The mixture A₂B₂C in a three-dimensional trap, with Coulomb forces

Two bosons A of mass 2, two bosons B of mass 1 and one particle C of mass 2 move in ℝ³, each with p²/2m + ½mx² (ħ = ω = 1). A pair at distance r has V = 4.5/r for AA, V = 4.5/r for AB, V = 3/r for AC, V = 4.5/r for BB and V = 3/r for BC. E is the ground-state energy.

Bounds, including those on the pairs' levels, are rounded outwards (lower ones down, upper ones up). The gap and its percentage come from the printed numbers.

The total mass is 4 + 2 + 2 = 8. Post's identity makes H − 3/2 a sum of pair terms ½wp² + ½kr² + V, with k = mm′/8 and w = (m + m′)²/(8mm′). Bazley's projection certifies their levels.
pair | number | k | w | √(wk) | first order | level ≥
AA | 1 | 1/2 | 1/2 | 0.5000 | 0.7500 + 5.0777 | 3.6900
AB | 4 | 1/4 | 9/16 | 0.3750 | 0.5625 + 4.1459 | 2.9088
AC | 2 | 1/2 | 1/2 | 0.5000 | 0.7500 + 3.3851 | 2.9254
BB | 1 | 1/8 | 1/2 | 0.2500 | 0.3750 + 3.5905 | 2.2654
BC | 2 | 1/4 | 9/16 | 0.3750 | 0.5625 + 2.7640 | 2.3016
So E ≥ 1.5 + 3.6900 + 4 × 2.9088 + 2 × 2.9254 + 2.2654 + 2 × 2.3016 = 29.5446.

The internal kinetic energy of A₂ and B₂ can be reshared, since any normalized mix of pᵢ − P/N, pⱼ − P′/N′ and two species' relative momentum is conjugate to r, with P and P′ their total momenta. A share s from N bosons of total mass M gives like pairs w = 4s/M, and n unlike pairs √w = Σ√(s(N − 1)²/Mn) + √((M + M′)²/8MM′n). A gives 0.49 (was 1/2) to AA, 0.25 (was 1/4) to AB and 0.26 (was 1/4) to AC; B gives 0.5 (was 1/2) to AB, 0.24 (was 1/4) to BB and 0.26 (was 1/4) to BC (0.90 s to optimize).
pair | w, rounded down | √(wk) | first order | level ≥
AA | 0.49 × 1 ≥ 0.49000 | 0.4950 | 0.7425 + 5.1034 | 3.6854
AB | [√(0.25 × 1/16) + √(0.5 × 1/8) + √(9/64)]² ≥ 0.56250 | 0.3750 | 0.5625 + 4.1459 | 2.9088
AC | [√(0.26 × 1/8) + √(9/32)]² ≥ 0.50496 | 0.50247 | 0.7537 + 3.3768 | 2.9278
BB | 0.24 × 2 ≥ 0.48000 | 0.2449 | 0.3674 + 3.6273 | 2.2608
BC | [√(0.26 × 1/4) + √(1/4)]² ≥ 0.56995 | 0.37748 | 0.5662 + 2.7549 | 2.3039
Now E ≥ 1.5 + 3.6854 + 4 × 2.9088 + 2 × 2.9278 + 2.2608 + 2 × 2.3039 = 29.5448.

From above take exp(−½Σar²), with a = 0.12 for AA, 0.057 for AB, 0.18 for AC, 0.0041 for BB and 0.11 for BC. A pair has ⟨r²⟩ = (3/2)R and ⟨1/r⟩ = 2/√(πR), where R is its resistance in a network of conductances a. Modes within A have stiffness 2 × 0.12 + 2 × 0.057 + 1 × 0.18 = 0.534 and within B have stiffness 2 × 0.057 + 2 × 0.0041 + 1 × 0.11 = 0.2322. Energies are rounded up.
pair | R | (3/4)a(1/m + 1/m′) | (3/4)kR | ⟨V⟩ | all such pairs
AA | 2/0.534 ≈ 3.7453 | 0.0900 | 1.4045 | 2.6238 | 4.1183
AB | (1/2)/0.534 + (1/2)/0.2322 + 1/0.36455 ≈ 5.833 | 0.0642 | 1.0937 | 2.1025 | 13.0416
AC | (1/2)/0.534 + 1/0.4719643 ≈ 3.05513 | 0.1350 | 1.1457 | 1.9367 | 6.4348
BB | 2/0.2322 ≈ 8.613 | 0.0062 | 0.8075 | 1.7302 | 2.5439
BC | (1/2)/0.2322 + 1/0.3596 ≈ 4.934 | 0.1238 | 0.9252 | 1.5240 | 5.1460
With the centre of mass, E ≤ 32.7846.

So 29.5448 ≤ E ≤ 32.7846. The gap 3.2398 is 16% of the trial state's Σ|⟨V⟩| = 19.7, and resharing gained little. Gaussians of the unrounded widths overshoot the reshared levels by totals of 0.4410 for AA, 1.4389 for AB, 0.5571 for AC, 0.3187 for BB and 0.4639 for BC, leaving 0.0202 for the trial state's extra kinetic energy and rounding.

Scaling every V gives:
V for AB | A's share to AB | Post | reshared | upper
0.9/r | 0.24 | 13.703 | 13.704 | 14.095
18/r | 0.25 | 66.678 | 66.678 | 78.405